Certified bond orders and spin correlations of an acyclic C₁₂H₁₄ hydrocarbon in the Hubbard model

The molecule is C₁₂H₁₄, with the SMILES C=CC=C(C=C)C(C=C)=CC=C. Its 12 carbons, numbered in that order, have one π orbital each, and the 11 bonds are 1–2–3–4–5–6, 7–8–9, 10–11–12, 4–7 and 7–10. The Hamiltonian is H = −t Σ hᵢⱼ + U Σ nᵢ↑nᵢ↓, where hᵢⱼ = Σσ (c†ᵢσ cⱼσ + h.c.) hops along a bond. Here t = 1 and U = 1.5, so energies are in units of t.

Consider the lowest state of this finite lattice model with 12 π electrons and total spin S = Sᶻ = 0, or the equal mixture if there are several. We bound its expectation values of 12 local operators X, such as h₅₆, n₁↑n₁↓ and S₅·S₆. A bond's order is ⟨hᵢⱼ⟩/2.

Bounds are rounded outwards (lower ones down, upper ones up). Ratios and percentages come from the printed numbers.

The Hückel levels are ±2.194, ±1.618, ±1.295, ±1.194, ±0.618 and ±0.295, so 12 free electrons close a shell below a gap of 0.590. Atom by atom, the frontier orbitals are (0.43, 0.13, −0.40, −0.24, 0.08, 0.27, 0.24, −0.08, −0.27, 0.40, −0.13, −0.43) at −0.295 and (0.43, −0.13, −0.40, 0.24, 0.08, −0.27, 0.24, 0.08, −0.27, −0.40, −0.13, 0.43) at 0.295. A Lanczos vector of spin 0 over 853,776 determinants shows that the lowest singlet has ⟨H⟩ ≤ −10.5307, against −9.9300 for the best determinant found, a correlation energy of 0.6007. So that singlet's ⟨X⟩ lies between the least and greatest values over all moments that obey its ceiling on ⟨H⟩, make ⟨A†B⟩ a positive semidefinite matrix, and have ⟨A†Z⟩ = 0 for Z = Σnᵢ − 12 and the total Sᶻ and S⁺. They are also invariant under spin rotations, particle–hole conjugation and the symmetry (1↔12, 2↔11, 3↔10, 4↔7, 5↔8, 6↔9). A and B run over 1, cᵢσ, nᵢ, nᵢ↑nᵢ↓, cᵢ↑cᵢ↓ and the spins Sᵢ and the families below, together with adjoints, spin-rotated images and i ↔ j.

level | added | moments | ⟨H⟩ ≥ | room under the ceiling | room/correlation energy | seconds for all X
1 | nᵢ↓cᵢ↑ on the 12 atoms | 222 | −10.8711 | 0.3404 | 57% | 1.6
2 | Sᶻᵢcⱼ↑ + S⁻ᵢcⱼ↓ on the 11 bonds; Sᶻᵢcₖ↑ + S⁻ᵢcₖ↓ on the 12 pairs i, k two bonds apart | 682 | −10.6005 | 0.0698 | 12% | 9.4
3 | c†ⱼ↓cᵢ↑cᵢ↓ on the 11 bonds; nᵢcⱼ↑ on the 11 bonds; c†ᵢσ cⱼσ′ and cᵢσ cⱼσ′ on the 11 bonds | 1615 | −10.5626 | 0.0319 | 5.3% | 64
4 | stationarity conditions, ⟨[H, A†B]⟩ = 0, true of any eigenstate, for A and B of the form cᵢ↑ or nᵢ↓cᵢ↑ | 1615 | −10.5576 | 0.0269 | 4.5% | 65

Each end of each interval on ⟨X⟩ has its own verified certificate.

X | free electrons | level 1 | level 2 | level 3 | level 4 | symmetry-averaged trial state
h₁₂ | 1.702 | [1.00, 1.89] | [1.35, 1.77] | [1.452, 1.726] | [1.547, 1.654] | 1.624
h₂₃ | 1.024 | [0.51, 1.55] | [0.75, 1.26] | [0.823, 1.167] | [0.929, 1.051] | 0.978
h₃₄ | 1.404 | [0.63, 1.66] | [1.09, 1.54] | [1.177, 1.481] | [1.257, 1.407] | 1.364
h₄₅ | 0.872 | [0.37, 1.39] | [0.61, 1.09] | [0.687, 1.006] | [0.792, 0.892] | 0.839
h₄₇ | 0.856 | [0.14, 1.52] | [0.53, 1.17] | [0.634, 1.068] | [0.757, 0.948] | 0.834
h₅₆ | 1.783 | [1.11, 1.93] | [1.47, 1.83] | [1.557, 1.787] | [1.637, 1.720] | 1.692
h₅₆ − h₄₇ | 0.927 | [0.02, 1.53] | [0.48, 1.16] | [0.602, 1.062] | [0.740, 0.925] | 0.858
n₁↑n₁↓ | 0.250 | [0.03, 0.28] | [0.109, 0.206] | [0.1269, 0.1941] | [0.1501, 0.1711] | 0.1644
n₄↑n₄↓ | 0.250 | [0.08, 0.31] | [0.157, 0.238] | [0.1712, 0.2260] | [0.1904, 0.2144] | 0.2031
S₁·S₃ | 0.000 | [−0.64, 0.64] | [−0.030, 0.103] | [0.002, 0.090] | [0.014, 0.076] | 0.042
S₄·S₇ | −0.069 | [−0.63, 0.63] | [−0.23, 0.01] | [−0.182, −0.023] | [−0.157, −0.042] | −0.088
S₅·S₆ | −0.298 | [−0.64, 0.64] | [−0.482, −0.319] | [−0.4588, −0.3502] | [−0.4199, −0.3903] | −0.4072

Level 1 proves that bond 5–6 has a higher order than 4–7. Level 2 proves that the interaction lowers ⟨n₁↑n₁↓⟩, that the interaction lowers ⟨S₅·S₆⟩ and that the interaction lowers ⟨n₄↑n₄↓⟩. Level 3 proves that the spins on atoms 1 and 3 are ferromagnetically correlated. Subtracting level 4's intervals of h₅₆ and h₄₇ would give [0.689, 0.963], 1.48 times as wide as bounding the difference itself. Stationarity narrows the intervals by 28% for S₄·S₇ up to 73% for S₅·S₆.

A worse trial state raises the ceiling. At level 3 the interval for h₄₇ then grows like this:

ceiling raised by | room | interval | width/√room
0 | 0.0319 | [0.634, 1.068] | 2.4
0.03 | 0.0619 | [0.545, 1.147] | 2.4
0.1 | 0.1319 | [0.398, 1.272] | 2.4
0.5 | 0.5319 | [−0.084, 1.622] | 2.3

From the first row to the third, the width goes as the room to the power 0.49, near the ½ expected if the least energy at fixed ⟨X⟩ is quadratic in ⟨X⟩.